# Completing a square for each off-diagonal term: 4 electrons in 4 orbitals of the anion C=C[CH-]C

The anion C₄H₇⁻ (SMILES C=C[CH-]C, with its heavy atoms numbered from the left). Bond lengths in Å: C1–C2 1.37; C2–C3 1.38; C1–H5 1.08. We keep 4 electrons in 4 localized RHF/6-31G orbitals, and freeze the other 28. Filled in the mean field: 1 = σ(C1–H5), 2 = π(C2–C3). Empty: 3 = π*(C1–C2–C3), 4 = σ*(C1–H5). Only the repulsion integrals that round to at least 20 millihartree in size are kept, and the mean field of the others is included in h.

H = Σ h_pq E_pq + ½ Σ (pq|rs) (E_pq E_rs − δ_qr E_ps), where E_pq = a†_p↑ a_q↑ + a†_p↓ a_q↓. It is defined by these rounded integrals, in units of 10 millihartree, with h_pq = h_qp and (pq|rs) = (qp|rs) = (rs|pq). Any others are zero.
h11 = −147, h22 = −93, h33 = −73, h44 = −58, h14 = −5, h23 = 4
(11|11) = 67, (11|22) = 19, (11|33) = 30, (11|44) = 64, (22|22) = 46, (22|33) = 39, (22|44) = 19, (33|33) = 46, (33|44) = 31, (44|44) = 65
(14|14) = 16, (23|23) = 9
(11|23) = −5, (22|14) = 3, (22|23) = 6, (33|14) = 6, (33|23) = −4, (44|23) = −5

Proved bounds are rounded outwards, the gaps between them come from the printed numbers, and a number after “at most” is rounded up. Means, estimates and other approximate numbers below are rounded one at a time, so a list of them can miss its exact total in the last digit, and one that shows as zero may just be small. The bounds and gains that are used to compare choices come from unrounded coefficients, so a proof with rounded ones can differ from them. Choices that are combined are tuned again together, so their gains do not simply add.

The aim is to bound the lowest energy E with two up and two down electrons from below, by using the Cauchy–Schwarz inequality to trade every term that moves electrons for terms that only count them.

## A trial state

H is small enough to diagonalize numerically, so we use the ground state and its energy to choose a short trial state, allowing up to nine configurations and 30 determinants in all. For an upper bound, mix these configurations, where |2↑↓0⟩ means a†_1↑ a†_1↓ a†_2↑ a†_3↓ acting on the vacuum, and so on:
φ1 = |2200⟩
φ2 = |0202⟩
φ3 = |2020⟩
φ4 = |2↑↓0⟩ − |2↓↑0⟩
φ5 = |0022⟩
The determinant |2200⟩ has the energy −2·147 − 2·93 + 67 + 46 + 4·19 = −291. By the Slater–Condon rules, the lower triangle of ⟨φi|H + 291|φj⟩ is
φ1: 0
φ2: 16, 176
φ3: 9, 0, 84
φ4: 0, 0, −20, 88
φ5: 0, 9, 16, 0, 264
Take ψ = 100 φ1 − 9 φ2 − 11 φ3 − 2 φ4 + φ5. Then ⟨ψ|H + 291|ψ⟩ = −24958 and ⟨ψ|ψ⟩ = 10211, so E ≤ −291 − 24958/10211 ≤ −293.44.

## The terms to pay for

Write a1 = a_1↑ and b1 = a_1↓, x1 = a1†a1 and y1 = b1†b1 for their occupations, x1′ = 1 − x1, and so on. Let D be the part of H that is diagonal in these occupations. The ground state can be taken even or odd under reversing all spins. Then a term and its mirror image have the same mean, so we add their coefficients, and we average over each determinant and its mirror image. Measured from −291, D has the values
|2200⟩ 0, |2↑↓0⟩ 35, |↑2↓0⟩ 68, |2↑0↓⟩ 82, |2020⟩ 84, |↑20↓⟩ 86, |↑↓↓↑⟩ 97, |↑↓20⟩ 99, |↑↓↑↓⟩ 122, |↑↑↓↓⟩ 122, |20↑↓⟩ 136, |02↑↓⟩ 158, |↑↓02⟩ 169, |↑02↓⟩ 172, |0202⟩ 176, |0220⟩ 189, |0↑2↓⟩ 190, |0↑↓2⟩ 213, |↑0↓2⟩ 224, |2002⟩ 237, |0022⟩ 264

The amplitude of a single hop can depend on the other occupations. Wherever the hop can act, we can rewrite it by using x + x′ = 1 and the fixed numbers of electrons: the x add up to 2 and the y add up to 2. We choose the form whose pieces will be cheapest, which usually means factors that are rarely 1 in ψ:
a3†a2: 8 − 10 x1 − 10 y1 + 12 y2 − 8 y3 − 10 x4 − 10 y4 becomes 2 y1′ − 20 y2′ − 2 y4
a4†a1: −10 + 6 x2 + 6 y2 + 12 x3 + 12 y3 becomes 6 y1′ + 6 x2′ + 6 y3 + 2 y4′ − 4 y4

The rest of H is then Σ t (X + X†), with these terms.

| term | X | t | 2t ⟨X⟩ in ψ |
| --- | --- | --- | --- |
| 1 | a1†b4†b1a4 | 16 | 0.00 |
| 2 | a2†b3†b2a3 | 9 | 0.01 |
| 3 | a3†b3†b2a2 | 9 | −1.95 |
| 4 | a4†b4†b1a1 | 16 | −2.85 |
| 5 | y1′a3†a2 | 2 | 0.00 |
| 6 | y2′a3†a2 | −20 | −0.09 |
| 7 | y4a3†a2 | −2 | 0.00 |
| 8 | y1′a4†a1 | 6 | 0.00 |
| 9 | x2′a4†a1 | 6 | 0.00 |
| 10 | y3a4†a1 | 6 | 0.00 |
| 11 | y4a4†a1 | −4 | 0.00 |
| 12 | y4′a4†a1 | 2 | 0.00 |

## Choosing how to factor each term

If X = ±A†B, and α and β are positive with αβ ≥ t², then
α A†A + β B†B + t (X + X†) = (αA ± tB)†(αA ± tB)/α + (β − t²/α) B†B ≥ 0.
So the term can be traded for −α A†A − β B†B, which is diagonal. In a state where these two have the means p and q, the best ratio is α/β = q/p, and the trade costs 2|t| √(pq). We want the factoring with the smallest pq, among those with at most two fermion operators in each factor. To estimate p and q, use ψ, adding 0.001 to the probability of every determinant, without normalizing again, so that none is free.

Term 1, a1†b4†b1a4:
(b4a1)†(b1a4): ⟨x1y4⟩ ≈ 0.009 and ⟨x4y1⟩ ≈ 0.009, which costs about 0.29
−(b1†a1)†(b4†a4): ⟨x1y1′⟩ ≈ 0.009 and ⟨x4y4′⟩ ≈ 0.009, which costs about 0.29
(a4†a1)†(b4†b1): ⟨x1x4′⟩ ≈ 1.004 and ⟨y1y4′⟩ ≈ 1.004, which costs about 32.13
(b1†b4)†(a1†a4): ⟨y1′y4⟩ ≈ 0.020 and ⟨x1′x4⟩ ≈ 0.020, which costs about 0.64
−(a4†b4)†(a1†b1): ⟨x4′y4⟩ ≈ 0.009 and ⟨x1′y1⟩ ≈ 0.009, which costs about 0.29
(a4†b1†)†(a1†b4†): ⟨x4′y1′⟩ ≈ 0.009 and ⟨x1′y4′⟩ ≈ 0.009, which costs about 0.29
Take (b4a1)†(b1a4).

Term 3, a3†b3†b2a2:
(b3a3)†(b2a2): ⟨x3y3⟩ ≈ 0.021 and ⟨x2y2⟩ ≈ 0.996, which costs about 2.60
−(b2†a3)†(b3†a2): ⟨x3y2′⟩ ≈ 0.021 and ⟨x2y3′⟩ ≈ 0.996, which costs about 2.60
(a2†a3)†(b3†b2): ⟨x2′x3⟩ ≈ 0.0243 and ⟨y2y3′⟩ ≈ 0.9997, which costs about 2.81
(b2†b3)†(a3†a2): ⟨y2′y3⟩ ≈ 0.0243 and ⟨x2x3′⟩ ≈ 0.9997, which costs about 2.81
−(a2†b3)†(a3†b2): ⟨x2′y3⟩ ≈ 0.021 and ⟨x3′y2⟩ ≈ 0.996, which costs about 2.60
(a2†b2†)†(a3†b3†): ⟨x2′y2′⟩ ≈ 0.021 and ⟨x3′y3′⟩ ≈ 0.996, which costs about 2.60
Take (b3a3)†(b2a2).

Term 4, a4†b4†b1a1:
(b4a4)†(b1a1): ⟨x4y4⟩ ≈ 0.01703 and ⟨x1y1⟩ ≈ 1.00097, which costs about 4.18
−(b1†a4)†(b4†a1): ⟨x4y1′⟩ ≈ 0.01703 and ⟨x1y4′⟩ ≈ 1.00097, which costs about 4.18
(a1†a4)†(b4†b1): ⟨x1′x4⟩ ≈ 0.02003 and ⟨y1y4′⟩ ≈ 1.00397, which costs about 4.54
(b1†b4)†(a4†a1): ⟨y1′y4⟩ ≈ 0.02003 and ⟨x1x4′⟩ ≈ 1.00397, which costs about 4.54
−(a1†b4)†(a4†b1): ⟨x1′y4⟩ ≈ 0.01703 and ⟨x4′y1⟩ ≈ 1.00097, which costs about 4.18
(a1†b1†)†(a4†b4†): ⟨x1′y1′⟩ ≈ 0.01703 and ⟨x4′y4′⟩ ≈ 1.00097, which costs about 4.18
Take (b4a4)†(b1a1).

Term 10, y3a4†a1:
(b3a4)†(b3a1): ⟨x4y3⟩ ≈ 0.0091 and ⟨x1y3⟩ ≈ 0.0212, which costs about 0.17
−(a1†b3)†(a4†b3): ⟨x1′y3⟩ ≈ 0.0091 and ⟨x4′y3⟩ ≈ 0.0212, which costs about 0.17
(y3)†(a4†a1): ⟨y3⟩ ≈ 0.0303 and ⟨x1x4′⟩ ≈ 1.0040, which costs about 2.09
(a1†a4)†(y3): ⟨x1′x4⟩ ≈ 0.0200 and ⟨y3⟩ ≈ 0.0303, which costs about 0.30
Take (b3a4)†(b3a1).

Term 12, y4′a4†a1:
(b4†a4)†(b4†a1): ⟨x4y4′⟩ ≈ 0.009 and ⟨x1y4′⟩ ≈ 1.001, which costs about 0.38
−(a1†b4†)†(a4†b4†): ⟨x1′y4′⟩ ≈ 0.009 and ⟨x4′y4′⟩ ≈ 1.001, which costs about 0.38
(y4′)†(a4†a1): ⟨y4′⟩ ≈ 1.010 and ⟨x1x4′⟩ ≈ 1.004, which costs about 4.03
(a1†a4)†(y4′): ⟨x1′x4⟩ ≈ 0.020 and ⟨y4′⟩ ≈ 1.010, which costs about 0.57
Take (b4†a4)†(b4†a1).

## Balancing the squares

Factor the other terms by the same rule. The bound will be the lowest value of what is left of D, so no determinant may be lowered too far. Each proof is tuned with a small margin for rounding and a slight preference for small α and β, which can lower its bound a little. With the ratios that suit ψ, |2200⟩ would be left at about −3.6. Shifting the ratios numerically, to make the lowest value as high as possible, gives these.

| term | t | X | α A†A | β B†B | slack in ψ |
| --- | --- | --- | --- | --- | --- |
| 1 | 16 | (b4a1)†(b1a4) | 16 x1y4 | 16 x4y1 | 0.00 |
| 2 | 9 | (b3a2)†(b2a3) | 9 x2y3 | 9 x3y2 | 0.01 |
| 3 | 9 | (b3a3)†(b2a2) | 67 x3y3 | 1.21 x2y2 | 0.04 |
| 4 | 16 | (b4a4)†(b1a1) | 129 x4y4 | 1.99 x1y1 | 0.16 |
| 5 | 2 | (b1†a3)†(b1†a2) | 0.4 x3y1′ | 10 x2y1′ | 0.08 |
| 6 | −20 | (b2†a3)†(b2†a2) | 14.45 x3y2′ | 27.7 x2y2′ | 0.10 |
| 7 | −2 | (b4a3)†(b4a2) | 4.7 x3y4 | 0.86 x2y4 | 0.01 |
| 8 | 6 | (b1†a4)†(b1†a1) | 6.3 x4y1′ | 5.72 x1y1′ | 0.05 |
| 9 | 6 | (a1†a2†)†(a2†a4†) | 20.5 x1′x2′ | 1.76 x2′x4′ | 0.02 |
| 10 | 6 | (b3a4)†(b3a1) | 20.4 x4y3 | 1.77 x1y3 | 0.02 |
| 11 | −4 | (b4a4)†(b4a1) | 2.83 x4y4 | 5.66 x1y4 | 0.02 |
| 12 | 2 | (b4†a4)†(b4†a1) | 93 x4y4′ | 0.05 x1y4′ | 0.05 |

What is left of D is
|2200⟩ −3.25, |2↑↓0⟩ 8.345, |↑2↓0⟩ 49.02, |2↑0↓⟩ 0.375, |2020⟩ −3.02, |↑20↓⟩ 11.17, |↑↓↓↑⟩ 9.525, |↑↓20⟩ −2.925, |↑↓↑↓⟩ 17.33, |↑↑↓↓⟩ 14.395, |20↑↓⟩ 47.115, |02↑↓⟩ 74.96, |↑↓02⟩ −1.95, |↑02↓⟩ −2.405, |0202⟩ 25.8, |0220⟩ 92.39, |0↑2↓⟩ 14.645, |0↑↓2⟩ 23.59, |↑0↓2⟩ 36.42, |2002⟩ 65.52, |0022⟩ −1.58
Its lowest value gives E ≥ −291 − 3.25 = −294.25. That is at most 0.81 below the upper bound. The slacks in the table account for 0.56, and determinants that are left above the lowest for 0.24. Rounding accounts for the remaining 0.01.

## Looking for better squares

No ratios can do much better with these squares, because they can't rule out a mixture of determinants with about these probabilities, each including its mirror image, in which the terms lower the energy by as much as the squares allow:
|2200⟩ 0.969, |2020⟩ 0.013, |↑20↓⟩ 0.0000066, |↑↓20⟩ 0.0024, |↑↓02⟩ 0.014, |↑02↓⟩ 0.00088, |0202⟩ 0.0000035, |0022⟩ 0.00081
These are rounded, and any under 0.000001 are left out, so they may not add up to exactly 1.

A new square can help only if it rules that mixture out.
- Another factoring can help only if its pq is smaller for the mixture.
- Putting 1 = a†a + aa† between A† and B, for any spin orbital, gives factors with one more fermion operator, which lower fewer determinants.
- A square of two products lets its term lower the energy, whatever its sign in ψ. If the term doesn't really lower the energy, add a third product that cancels the other two on ψ. Its cross terms change other terms' coefficients.

For each term, we scan all the other factorings, and all the ways to insert 1 just once in its present factoring, to find which cost least for the mixture. We also scan the terms' factors for a third product that cancels well. The candidates are the most promising few of each kind, judged by their costs and by the terms' signs in ψ.

With the best unrounded ratios, the squares so far give about −294.21. Here are the candidates that the scan picks, with costs from the unrounded probabilities, and each with the rise from that when all the ratios are balanced again (computed, not proved).
1. Factor some of term 1 as (a4†b1†)†(a1†b4†). Its cost for the mixture goes from 0.24 to 0.05. Rise: 0.03.
2. Insert x4 + x4′ in term 1, for −(a4†b4a1)†(x4b1). Its cost for the mixture goes from 0.24 to 0.06. Rise: 0.15.
3. Factor some of term 4 as (a1†b1†)†(a4†b4†). Its cost for the mixture goes from 3.86 to 0.90. Rise: 0.32.
4. Insert x1 + x1′ in term 4, for −(a1†b4a4)†(x1b1). Its cost for the mixture goes from 3.86 to 2.80. Rise: 0.33.
5. Insert y3 + y3′ in term 6, for (b2†b3a3)†(b2†b3a2) + (b2†b3†a3)†(b2†b3†a2). Its cost for the mixture goes from 0.46 to 0.18. Rise: 0.14.
We add them in turn, largest rise first, and keep up to four that each gain more than 0.03 plus 6% of the gap to the upper bound, both alone and on top of those already kept. If together they close less than 15% of that gap, we keep none.
Take candidate 4, for a bound of about −293.88.

What can't be ruled out now is a mixture of determinants with about these probabilities, each including its mirror image, in which the terms lower the energy by as much as the squares allow:
|2200⟩ 0.975, |2↑0↓⟩ 0.0011, |2020⟩ 0.0029, |↑↓20⟩ 0.012, |0202⟩ 0.0039, |0022⟩ 0.0052
These are rounded, and any under 0.000001 are left out, so they may not add up to exactly 1.

With the best unrounded ratios, the squares so far give about −293.88. Here are the candidates that the scan picks, with costs from the unrounded probabilities, and each with the rise from that when all the ratios are balanced again (computed, not proved).
1. Insert x1 + x1′ in term 2, for (b3a2a1)†(b2a3a1) + (a1†b3a2)†(a1†b2a3). Its cost for the mixture goes from 0.11 to 0.00. Rise: 0.05.
2. Factor some of term 3 as (a2†b2†)†(a3†b3†). Its cost for the mixture goes from 2.54 to 1.61. Rise: 0.12.
3. Insert x1 + x1′ in term 3, for (b3a3a1)†(b2a2a1) + (a1†b3a3)†(a1†b2a2). Its cost for the mixture goes from 2.54 to 1.80. Rise: 0.14.
4. Factor some of term 6 as −(a2†b2†)†(a3†b2†). Its cost for the mixture goes from 0.39 to 0.08. Rise: 0.12.
5. Insert x3 + x3′ in term 6, for −(x3b2†)†(a3†b2†a2). Its cost for the mixture goes from 0.39 to 0.11. Rise: 0.11.
Take candidate 3, for a bound of about −293.74.

We allow only two rounds, so we stop here.

## The improved proof

| term | t | X | α A†A | β B†B | slack in ψ |
| --- | --- | --- | --- | --- | --- |
| 1 | 16 | (b4a1)†(b1a4) | 16 x1y4 | 16 x4y1 | 0.00 |
| 2 | 9 | (b3a2)†(b2a3) | 9 x2y3 | 9 x3y2 | 0.01 |
| 3 | 9 | (b3a3a1)†(b2a2a1) | 68.5 x1x3y3 | 1.19 x1x2y2 | 0.04 |
| 3 | 9 | (a1†b3a3)†(a1†b2a2) | 20.6 x1′x3y3 | 3.94 x1′x2y2 | 0.02 |
| 4 | 16 | −(a1†b4a4)†(x1b1) | 168 x1′x4y4 | 1.53 x1y1 | 0.01 |
| 5 | 2 | (b1†a3)†(b1†a2) | 2.2 x3y1′ | 1.82 x2y1′ | 0.01 |
| 6 | −20 | (b2†a3)†(b2†a2) | 10.53 x3y2′ | 38 x2y2′ | 0.05 |
| 7 | −2 | (b4a3)†(b4a2) | 2.35 x3y4 | 1.71 x2y4 | 0.01 |
| 8 | 6 | (b1†a4)†(b1†a1) | 0.93 x4y1′ | 39 x1y1′ | 0.01 |
| 9 | 6 | (a1†a2†)†(a2†a4†) | 12.2 x1′x2′ | 2.96 x2′x4′ | 0.04 |
| 10 | 6 | (b3a4)†(b3a1) | 12.2 x4y3 | 2.96 x1y3 | 0.04 |
| 11 | −4 | (b4a4)†(b4a1) | 1.07 x4y4 | 15 x1y4 | 0.01 |
| 12 | 2 | (b4†a4)†(b4†a1) | 79 x4y4′ | 0.06 x1y4′ | 0.06 |

What is left of D is
|2200⟩ −2.78, |2↑↓0⟩ 2.45, |↑2↓0⟩ 34.515, |2↑0↓⟩ −2.415, |2020⟩ −2.54, |↑20↓⟩ −0.83, |↑↓↓↑⟩ 3.63, |↑↓20⟩ −2.405, |↑↓↑↓⟩ 1.645, |↑↑↓↓⟩ 2.155, |20↑↓⟩ 55.94, |02↑↓⟩ 94.045, |↑↓02⟩ 20.61, |↑02↓⟩ 16.985, |0202⟩ −1.47, |0220⟩ 142.44, |0↑2↓⟩ 78.83, |0↑↓2⟩ −1.24, |↑0↓2⟩ 75.345, |2002⟩ 187.4, |0022⟩ 33.92
Its lowest value gives E ≥ −291 − 2.78 = −293.78. That is at most 0.34 below the upper bound. The slacks in the table account for 0.31, and determinants that are left above the lowest for 0.02. Rounding accounts for the remaining 0.01.

## Result

So −293.78 ≤ E ≤ −293.44 is proved for this Hamiltonian. The window is 0.34 wide (about 3.4 millihartree), against the 2.44 by which the upper bound lies below the lowest determinant. Diagonalizing in floating point gives E ≈ −293.47, which isn't part of the proof.